Testing a 2-RDM bound against second-order perturbation theory: 8 electrons in 6 orbitals of nitrous oxide with its N1–N2–O angle at 85°

Nitrous oxide (N₂O, SMILES [N-]=[N+]=O, with its heavy atoms numbered from the left), with its N1–N2–O angle set to 85°. It lies in the xy plane. Bond lengths in Å: N1–N2 1.11. We keep 8 electrons in 6 localized RHF/cc-pVDZ orbitals, and freeze the other 14. Filled in the mean field: 1 = sp(N1), 2 = p(N1) + p(O), 3 = πz(N1–N2), 4 = pz(O). Empty: 5 = πz*(N1–N2), 6 = p′(N1) + p′(O).

H = Σ h_pq E_pq + ½ Σ (pq|rs)(E_pq E_rs − δ_qr E_ps), where E_pq = a_p†a_q + b_p†b_q, and a and b annihilate up and down electrons. Our bounds are for this finite model, defined by these rounded integrals, with h_pq = h_qp, (pq|rs) = (qp|rs) = (rs|pq) and all others zero. Repulsion integrals under 5 were replaced by their mean field. All energies are in millihartree.
h11 = −3892, h22 = −4033, h33 = −3782, h44 = −3898, h55 = −3269, h66 = −3769, h12 = −112, h16 = 159, h26 = 52, h34 = −118, h35 = −213, h45 = −75
(11|11) = 780, (11|22) = 375, (11|33) = 538, (11|44) = 298, (11|55) = 463, (11|66) = 580, (22|22) = 646, (22|33) = 402, (22|44) = 621, (22|55) = 427, (22|66) = 538, (33|33) = 600, (33|44) = 366, (33|55) = 553, (33|66) = 521, (44|44) = 752, (44|55) = 421, (44|66) = 479, (55|55) = 591, (55|66) = 480, (66|66) = 647
(12|12) = 22, (13|13) = 56, (15|15) = 47, (16|16) = 76, (23|23) = 7, (24|24) = 30, (25|25) = 8, (26|26) = 143, (34|34) = 14, (35|35) = 152, (36|36) = 19, (45|45) = 53, (46|46) = 15, (56|56) = 14
(11|12) = 7, (11|16) = 18, (11|26) = −146, (11|34) = −34, (11|35) = 158, (11|45) = −45, (22|12) = 13, (22|16) = −49, (22|26) = 102, (22|35) = −6, (22|45) = 63, (33|12) = 5, (33|16) = −6, (33|26) = −91, (33|35) = 40, (33|45) = −55, (44|16) = −43, (44|26) = 142, (44|34) = 5, (44|35) = −45, (44|45) = 105, (55|16) = −12, (55|26) = −44, (55|34) = 21, (55|35) = −49, (55|45) = −51, (66|12) = 16, (66|16) = −31, (66|26) = −53, (66|34) = −17, (66|35) = 86, (66|45) = 7
(12|16) = −38, (12|26) = −10, (12|35) = 5, (13|14) = −13, (13|15) = 49, (13|36) = −9, (13|56) = −6, (14|15) = −12, (15|36) = −8, (15|56) = −7, (16|26) = −8, (16|34) = −5, (16|45) = −11, (23|36) = −10, (23|56) = −7, (24|25) = 7, (24|46) = 13, (24|56) = 5, (25|36) = −8, (25|46) = 7, (25|56) = −5, (26|34) = 6, (26|35) = −59, (26|45) = 58, (34|35) = −39, (34|45) = −9, (35|45) = 5, (36|56) = 14

To see why a bound on the energy E of the lowest singlet is loose, we weaken the correlation. Let F = Σ ε_p n_p, where ε is the diagonal of the Fock matrix, and replace H by F + λ(H − F). Does the bound get the energy right to second order in λ, and which conditions make it do so? The variational 2-RDM (two-electron reduced density matrix) lower bound, or bootstrap, is a semidefinite program. Its unknowns are the one- and two-body moments (expectation values), and it minimizes ⟨H⟩ under conditions that the true state meets. The moments that it finds, the minimizer, need not be those of any state. They can be taken real, and averaged over spin rotations and the changes of orbitals' signs that leave H unchanged. We start with the sum rules ⟨N⟩ = 8, ⟨E_pq N⟩ = 8⟨E_pq⟩ and ⟨S²⟩ = 0, and with ⟨O†O⟩ ≥ 0 for every O that removes two electrons (the P condition), adds two (Q) or moves one (G). At each step we try further conditions, shortlist them by their results, and from that list keep the cheapest that gains at least nine tenths as much as the best, as λ → 0 when we aim at weak coupling and otherwise at λ = 1. But if we aim at weak coupling and some get the second order right, we keep the cheapest of those.

For orbital 1, say, α1 = a1†a1, β1 = b1†b1, α1′ = 1 − α1, n1 = E11, m1 = 2 − n1, S1 is its spin, and z1, s1 and d1 project on zero, single and double occupation. A configuration lists the number of electrons in each orbital. The upper bound comes from a trial state, here the lowest singlet eigenvector, at −18361.630. Its main configurations, with their weights rounded down, are 222200 92.8%, 220220 2.0%, 202202 1.4%, 211211 0.95%, 212111 0.94%, 212201 0.40%. Numbers are computed in floating point unless they are called proved. Proved bounds are rounded outwards. Unproved energies and gains can be off by 1 in their last digit, as we round them so that they add up. Working uses the printed numbers, an expectation value given without working uses the unrounded moments, and a 0 may be a small number rounded.

The ε_p = h_pp + Σ_i [2(pp|ii) − (pi|pi)], summed over filled i, are −768, −650, −647, −620, 199 and 214. The mean-field determinant has ⟨H⟩ = −18290.
Second-order perturbation theory lowers the energy by λ² times the sum over excitations of a squared matrix element divided by the rise in F. That is 152²/1692 ≈ 13.65 for 33→55, 143²/1728 ≈ 11.83 for 22→66, 4(8² − (−8)·(−59) + 59²)/1710 ≈ 7.19 for 23→56, 4(7² − 7·58 + 58²)/1683 ≈ 7.15 for 24→56, 76²/1964 ≈ 2.94 for 11→66, 53²/1638 ≈ 1.71 for 44→55, 47²/1934 ≈ 1.14 for 11→55, 4·11²/1801 ≈ 0.27 for 14→56 and 0.63 for the rest, which add up to 46.51.

At λ = 1, ½ and ¼, the lowest singlet's energy less the determinant's, divided by λ², is −71.630, −54.950 and −50.123. The gaps that P, Q and G leave, divided by λ², are 4.775, 1.493 and 1.009. Their limit as λ → 0 comes from another semidefinite program, for the first- and second-order changes in the moments, and is 0.827. It isn't zero, so P, Q and G get even the second-order energy wrong.

Step 1. We aim at weak coupling, and look at λ = ¼, with the lowest eigenvector there as the trial state. We show a few of the moments, rounded, in units of 10⁻⁶. We mostly pick ones that differ a lot from the trial state's, or that a test below depends on.
moment | meaning | trial state | minimizer
z1 | sp(N1) empty | 150 | 162
m3n6 | holes in πz(N1–N2) times electrons in orbital 6 | 351 | 516
n5n6 | electrons in πz*(N1–N2) times electrons in orbital 6 | 638 | 943
S1·S3 | spin correlation of sp(N1) and πz(N1–N2) | 0 | 10
E62² | a pair from orbital 2 to orbital 6 | −44027 | −45466
E13E65 | electrons from πz(N1–N2) to sp(N1) and from πz*(N1–N2) to orbital 6 | 20 | −58
E31E65 | electrons from sp(N1) to πz(N1–N2) and from πz*(N1–N2) to orbital 6 | 57 | 166
Against the trial state, the minimizer changes the terms of H that move no electrons by +0.069. Among the others, it saves most on moving a pair from orbital 2 to orbital 6 (−0.051), then a pair from πz(N1–N2) to πz*(N1–N2) (−0.033), then a pair from pz(O) to πz*(N1–N2) (−0.024).
With K = n5 + n6 electrons excited, ⟨K(K − 1)⟩/⟨K⟩ would be 1 for double excitations alone. It is 1.00 in the trial state and 1.18 in the minimizer, whose excitations come in larger bunches.

To leading order, a double excitation's probability is the square of its amplitude, the moment that moves two electrons from given filled to given empty spin orbitals. So the sum of those squares, divided by half the number of excited electrons, should be at most 1 to that order. It is 0.994 in the trial state and 1.020 in the minimizer, which gets more amplitude than it pays for in excited electrons.

To find the numbered tests, we scan thousands of simple inequalities at the minimizer, and pick a few that it breaks, favouring short ones with a large estimated gain.

(1) W = S1·S6 − S1·S3 vanishes unless sp(N1) has an unpaired electron. If only orbital 6 has one too, W ≥ −¾, and if only 3 has, W ≥ −¼. If both have, W is 0 in the quartet and ±½√3 in the doublets. So, rounding down, W ≥ −⅞ s1.
⟨⅞ s1 + S1·S6 − S1·S3⟩ = ⅞(13) + (−17) − 10 ≈ −15.6, which is impossible. The trial state gives 10.8. Mixing in 15.6/26.4 ≈ 59% of the trial state would repair it, so alone it can close at most that much of the gap.

Erdahl's T2 condition is ⟨O†O + OO†⟩ ≥ 0 for any sum O of products of a creator followed by two annihilators. The three-body terms cancel.
(2) This tests the amplitude for moving a pair from sp(N1) to πz(N1–N2) with the T2 operators u = b1†a1a6, v = b1†a3a5 and w = b3†a1a5, writing (u,v) for ⟨u†v + vu†⟩.
(u,u) = ⟨α1β1′α6 + α1′β1α6′⟩ = ⟨½ m1 − z1 + ⅔ S1·S6⟩ = ½(337) − 162 + ⅔(−17) ≈ −4.8, which is already impossible
(v,v) = ⟨β1′α3α5 + β1α3′α5′⟩ = ⟨½ m3 − ¼ m1m3 + ¼ m1n5 − ¼ m3n5 + ⅓ S1·S3 + ⅓ S1·S5 + ⅓ S3·S5⟩ = ½(1576) − ¼(74) + ¼(267) − ¼(2866) + ⅓(10) + ⅓(−9) + ⅓(−213) ≈ 49
(w,w) = ⟨α1β3′α5 + α1′β3α5′⟩ = ⟨½ m1 − ¼ m1m3 − ¼ m1n5 + ¼ m3n5 + ⅓ S1·S3 + ⅓ S1·S5 + ⅓ S3·S5⟩ = ½(337) − ¼(74) − ¼(267) + ¼(2866) + ⅓(10) + ⅓(−9) + ⅓(−213) ≈ 729
(u,v) = ⟨a1†a6†a5a3⟩ = ⟨⅙ E13E65 − ⅙ E63E15⟩ = ⅙(−58) − ⅙(−71) ≈ 2.2
(u,w) = ⟨−a6†b3†b1a5⟩ = ⟨−⅓ E31E65 − ⅙ E61E35⟩ = −⅓(166) − ⅙(121) = −75.5
(v,w) = ⟨−a3†b3†b1a1⟩ = ⟨−½ E31²⟩ = −½(400) = −200
For O = 4u + 3v + w, (O,O) = 16(−4.8) + 9(49) + 729 + 24(2.2) + 8(−75.5) + 6(−200) = −658, which is impossible. The trial state gives 118.

T1 is like T2, but for products of three annihilators. T2′ extends T2 by letting each of its two squares add its own single annihilators, on any of the same orbitals, to O. Three sets in braces give the orbitals for each of O's three factors. Doublet or quartet limits O to that spin. We can ask that a few orbitals have a positive reduced density matrix, with only the electron numbers and spins that the other orbitals can complete. Its higher moments are new unknowns, shared with any other condition on those orbitals.
A condition's cost is its number of Lagrange multipliers: one for an equation or inequality, and r(r + 1)/2 for each spin block with r rows, which makes 2034 for P, Q and G.
Several candidates are chosen in advance, with each factor on all the filled or all the empty orbitals. They include two blocks of T2′ that we already expect, together, to get the second order right. To search for good orbitals for another condition, we estimate the gains of many choices at the λ that we look at, solve with up to three of the most promising, and list the best at that λ. Other candidates may just take the orbitals of a numbered test. In all we solve with 15 conditions, and list 12.
condition | cost | gap/λ² at 1 | at ½ | at ¼ | as λ → 0
(1) alone | 1 | 4.775 | 1.474 | 0.992 | 0.818
(2) with any coefficients | 6 | 4.765 | 1.380 | 0.894 | 0.725
T1 on {1,2,3,4}{5,6}{5,6} | 146 | 4.764 | 1.493 | 1.009 | 0.827
T2 on {1,2,3,4}†{5,6}{5,6} | 146 | 4.775 | 1.493 | 1.009 | 0.827
quartet T1 | 210 | 4.775 | 1.493 | 1.009 | 0.827
density matrices of {1,2,3}, {1,2,5}, {1,2,6} and {3,4,5} | 364 | 4.222 | 1.160 | 0.716 | 0.548
T2′ on {1,2,3,4}†{5,6}{5,6} | 416 | 4.625 | 1.095 | 0.479 | 0.010
T1 on {1,2,3,4}{1,2,3,4}{5,6} | 606 | 4.729 | 1.490 | 1.008 | 0.827
T2′ on {5,6}†{1,2,3,4}{1,2,3,4} | 1068 | 4.775 | 1.397 | 0.616 | 0.036
T2′ on {1,2,3,4}†{5,6}{4,5,6} | 1068 | 4.474 | 0.963 | 0.371 | 0.010
doublet T1 on {2,3,5,6}{2,3,5,6}{1,3,4,5,6} | 1378 | 3.974 | 1.264 | 0.811 | 0.657
T2′ on {1,2,3,4}†{5,6}{5,6} plus T2′ on {5,6}†{1,2,3,4}{1,2,3,4} | 1484 | 4.625 | 1.095 | 0.479 | 0.000
The cheapest that gets the second order right, to these digits, is T2′ on {1,2,3,4}†{5,6}{5,6} plus T2′ on {5,6}†{1,2,3,4}{1,2,3,4}. We keep T2′ on {1,2,3,4}†{5,6}{5,6} plus T2′ on {5,6}†{1,2,3,4}{1,2,3,4}.

Step 2. We aim at full strength, and look at λ = 1. The unit is now 10⁻⁴.
moment | meaning | trial state | minimizer
z3 | πz(N1–N2) empty | 222 | 241
n5n6 | electrons in πz*(N1–N2) times electrons in orbital 6 | 288 | 599
S2·S3 | spin correlation of orbital 2 and πz(N1–N2) | −30 | −71
S5·S6 | spin correlation of πz*(N1–N2) and orbital 6 | −43 | −104
E62² | a pair from orbital 2 to orbital 6 | −2412 | −2610
Against the trial state, the minimizer changes the terms of H that move no electrons by +8.71. Among the others, it saves most on moving a pair from orbital 2 to orbital 6 (−2.83), then an electron from πz(N1–N2) to πz*(N1–N2) (−2.60), then two electrons from orbital 2 and πz(N1–N2) to πz*(N1–N2) and orbital 6 (−2.43).
⟨K(K − 1)⟩/⟨K⟩ is 1.40, against 1.05 in the trial state.

(3) This tests the amplitude for moving an electron from πz(N1–N2) to πz*(N1–N2) with the T2 operators u = b3†a2a3, v = b3†a2a5 and w = b3†a3a6.
(u,u) = ⟨α2α3β3′ + α2′α3′β3⟩ = ⟨½ m3 − z3 + ⅔ S2·S3⟩ = 33
(v,v) = ⟨α2β3′α5 + α2′β3α5′⟩ = ⟨½ m2 − ¼ m2m3 − ¼ m2n5 + ¼ m3n5 + ⅓ S2·S3 + ⅓ S2·S5 + ⅓ S3·S5⟩ = 386
(w,w) = ⟨α3β3′α6 + α3′β3α6′⟩ = ⟨½ m3 − z3 + ⅔ S3·S6⟩ = 116
(u,v) = ⟨−a5†a3α2′ + a5†a3β3′⟩ = ⟨½ E53m3 − ⅙ E53m2 − ⅙ E52E23⟩ = 123
(u,w) = ⟨a6†a2α3′ − a6†a2β3′⟩ = ⟨−⅙ E62m3 + ⅓ E63E32⟩ = 14
(v,w) = ⟨a3†a6†a5a2⟩ = ⟨⅙ E32E65 − ⅙ E62E35⟩ = 172
For O = 2u − v + w, (O,O) = 4(33) + 386 + 116 − 4(123) + 4(14) − 2(172) = −146, which is impossible. The trial state gives 63.

(4) The spin of πz(N1–N2) can't pair fully with orbital 2 and πz*(N1–N2) at once. They have spin j ≤ 1, and its product with a spin ½ is at least −(j + 1)/2. So S3·(S2 + S5) ≥ −s3.
⟨s3 + S2·S3 + S3·S5⟩ = 161 + (−71) + (−106) = −16, which is impossible. The trial state gives 20.1. So alone it can close at most 16/36.1 ≈ 44% of the gap.

Braces limit O to some orbitals.
We solve with 10 conditions, and list 8.
condition | cost | gap/λ² at 1 | at ½ | at ¼ | as λ → 0
(4) alone | 1 | 4.581 | 1.088 | 0.479 | 0.000
T2 on {3}†{2,6}{3,5} | 46 | 4.208 | 1.062 | 0.476 | 0.000
T1 on {1,2,3,4}{1,2,3,4}{5,6} | 606 | 4.580 | 1.094 | 0.479 | 0.000
T2′ on {3,5,6} | 606 | 4.356 | 1.071 | 0.472 | 0.000
T2 on {5,6}†{1,2,3,4}{5,6} | 664 | 4.440 | 1.069 | 0.462 | 0.000
quartet T2 on {1,3,4,5,6}†{2,4,5,6}{3,4,5,6} | 1275 | 2.881 | 0.642 | 0.295 | 0.000
T2 on {2,3,6}†{3,5}{2,3,4,5,6} | 1407 | 3.341 | 0.911 | 0.427 | 0.000
T2 on {1,2,3,4}†{1,2,3,4}{5,6} | 2608 | 3.969 | 0.732 | 0.255 | 0.000
We keep quartet T2 on {1,3,4,5,6}†{2,4,5,6}{3,4,5,6}.

Step 3. We aim at full strength, and look at λ = 1.
moment | meaning | trial state | minimizer
z1 | sp(N1) empty | 39 | 54
m1n6 | holes in sp(N1) times electrons in orbital 6 | 153 | 234
n5n6 | electrons in πz*(N1–N2) times electrons in orbital 6 | 288 | 440
S5·S6 | spin correlation of πz*(N1–N2) and orbital 6 | −43 | −75
E62E53 | electrons from orbital 2 to orbital 6 and from πz(N1–N2) to πz*(N1–N2) | 1790 | 1941
Against the trial state, the minimizer changes the terms of H that move no electrons by +6.22. Among the others, it saves most on moving two electrons from orbital 2 and πz(N1–N2) to πz*(N1–N2) and orbital 6 (−1.91), then an electron from πz(N1–N2) to πz*(N1–N2) (−1.25), then a pair from orbital 2 to orbital 6 (−1.04).

(5) An odd number of electrons in sp(N1) and orbital 2 leaves a net spin. With Y = m1 + m2 − 2 n6 + 1 and T = S1 − S2, Y + 2Tz is odd, so its square is at least 1, and averaging over rotations gives 3Y² + 4T² ≥ 3.
⟨Y²⟩ = ⟨1 + 3 m1 + 3 m2 + 2 z1 + 2 z2 + 8 d6 + 2 m1m2 − 4 m1n6 − 4 m2n6⟩ = 10000 + 3(128) + 3(610) + 2(54) + 2(176) + 8(218) + 2(51) − 4(234) − 4(978) = 9672
⟨T²⟩ = ⟨¾ s1 + ¾ s2 − 2 S1·S2⟩ = ¾(19) + ¾(259) − 2(4) = 200.5
⟨3Y² + 4T² − 3⟩ = 3(9672) + 4(200.5) − 30000 = −182, which is impossible. The trial state gives 379.

(6) This tests the amplitude for moving an electron from sp(N1) to orbital 2 with the T2 operators u = b1†a1b2, v = β6a1 and w = b1†b2a6.
(u,u) = ⟨α1β1′β2 + α1′β1β2′⟩ = ⟨½ m1 − z1 − ⅔ S1·S2⟩ = ½(128) − 54 − ⅔(4) ≈ 7.3
(v,v) = ⟨α1β6 + α1′β6⟩ = ⟨½ n6⟩ = ½(732) = 366
(w,w) = ⟨β1′β2α6 + β1β2′α6′⟩ = ⟨½ m2 − ¼ m1m2 + ¼ m1n6 − ¼ m2n6 − ⅓ S1·S2 + ⅓ S1·S6 − ⅓ S2·S6⟩ = ½(610) − ¼(51) + ¼(234) − ¼(978) − ⅓(4) + ⅓(−10) − ⅓(−176) ≈ 160
(u,v) = ⟨−b2†b1β6⟩ = ⟨−⅙ E21n6 + ⅙ E61E26⟩ = −⅙(172) + ⅙(−163) ≈ −56
(u,w) = ⟨−a6†a1β1′ + a6†a1β2′⟩ = ⟨−½ E61m1 + ⅓ E61m2 − ⅙ E62E21⟩ = −½(13) + ⅓(−32) − ⅙(17) = −20
(v,w) = 0
For O = 12u + 2v + w, (O,O) = 144(7.3) + 4(366) + 160 + 48(−56) + 24(−20) + 4(0) ≈ −493, which is impossible. The trial state gives 519. So alone it can close at most 493/1012 ≈ 49% of the gap.

We solve with 7 conditions, and list 6.
condition | cost | gap/λ² at 1 | at ½ | at ¼ | as λ → 0
(6) alone | 1 | 2.858 | 0.641 | 0.295 | 0.000
density matrix of {1,2,6} | 91 | 2.688 | 0.583 | 0.260 | 0.000
T2 on {5,6}†{1,2,3,4}{5,6} | 664 | 2.881 | 0.642 | 0.295 | 0.000
T2 on {1,2,3,4}†{1,2,3,4}{5,6} | 2608 | 2.672 | 0.476 | 0.152 | 0.000
quartet T2 | 4095 | 1.572 | 0.186 | 0.037 | 0.000
T2 on {1,2,3,6}†{1,2,5}{1,2,3,5,6} | 4236 | 2.480 | 0.522 | 0.230 | 0.000
We keep quartet T2.

Step 4. We aim at full strength, and look at λ = 1.
moment | meaning | trial state | minimizer
m4 | holes in pz(O) | 148 | 174
n6 | electrons in orbital 6 | 669 | 722
n5n6 | electrons in πz*(N1–N2) times electrons in orbital 6 | 288 | 349
E53 | an electron from πz(N1–N2) to πz*(N1–N2) | −716 | −720
E62E53 | electrons from orbital 2 to orbital 6 and from πz(N1–N2) to πz*(N1–N2) | 1790 | 1934
Against the trial state, the minimizer changes the terms of H that move no electrons by +4.38. Among the others, it saves most on moving two electrons from orbital 2 and πz(N1–N2) to πz*(N1–N2) and orbital 6 (−1.59), then an electron from πz(N1–N2) to πz*(N1–N2) (−0.67), then an electron from πz(N1–N2) to pz(O) (−0.61).

We solve with 7 conditions, and list 6.
condition | cost | gap/λ² at 1 | at ½ | at ¼ | as λ → 0
T1 on {1,2,3,4}{5,6}{5,6} | 146 | 1.572 | 0.186 | 0.037 | 0.000
quartet T1 | 210 | 1.572 | 0.186 | 0.037 | 0.000
density matrix of {1,3,4,5} | 507 | 1.296 | 0.170 | 0.035 | 0.000
T2 on {5,6}†{1,2,3,4}{5,6} | 664 | 1.572 | 0.186 | 0.037 | 0.000
doublet T1 | 2485 | 1.384 | 0.177 | 0.036 | 0.000
T2 on {1,2,3,4}†{1,2,3,4}{5,6} | 2608 | 1.572 | 0.186 | 0.037 | 0.000
We keep the density matrix of {1,3,4,5}.

At λ = 1 the gap is now 1.296, and the error in the second-order energy has gone from 0.827 to 0.000. Leaving out each addition in turn would lose 0.000, 0.000, 1.078 and 0.276 at λ = 1. For comparison, P, Q and G would leave 3.192 with all of T1 at a cost of 2695, or 0.171 with all of T2′ at a cost of 30201.

For the conditions that we kept, the Lagrange multipliers write H as a constant plus terms with nonnegative expectation values (a sum-of-squares certificate, too long to print). Rounding them and the trial state, checking in exact arithmetic and rounding the result outwards proves −18362.927 ≤ E ≤ −18361.630.
Evaluating the certificate in the trial state shows where the remaining gap is, rounded so as to add up: 0.010 in P, 0.135 in Q, 0.671 in G, 0.384 in quartet T2 and 0.096 in the density matrix of {1,3,4,5}. The other conditions have under 0.001 each.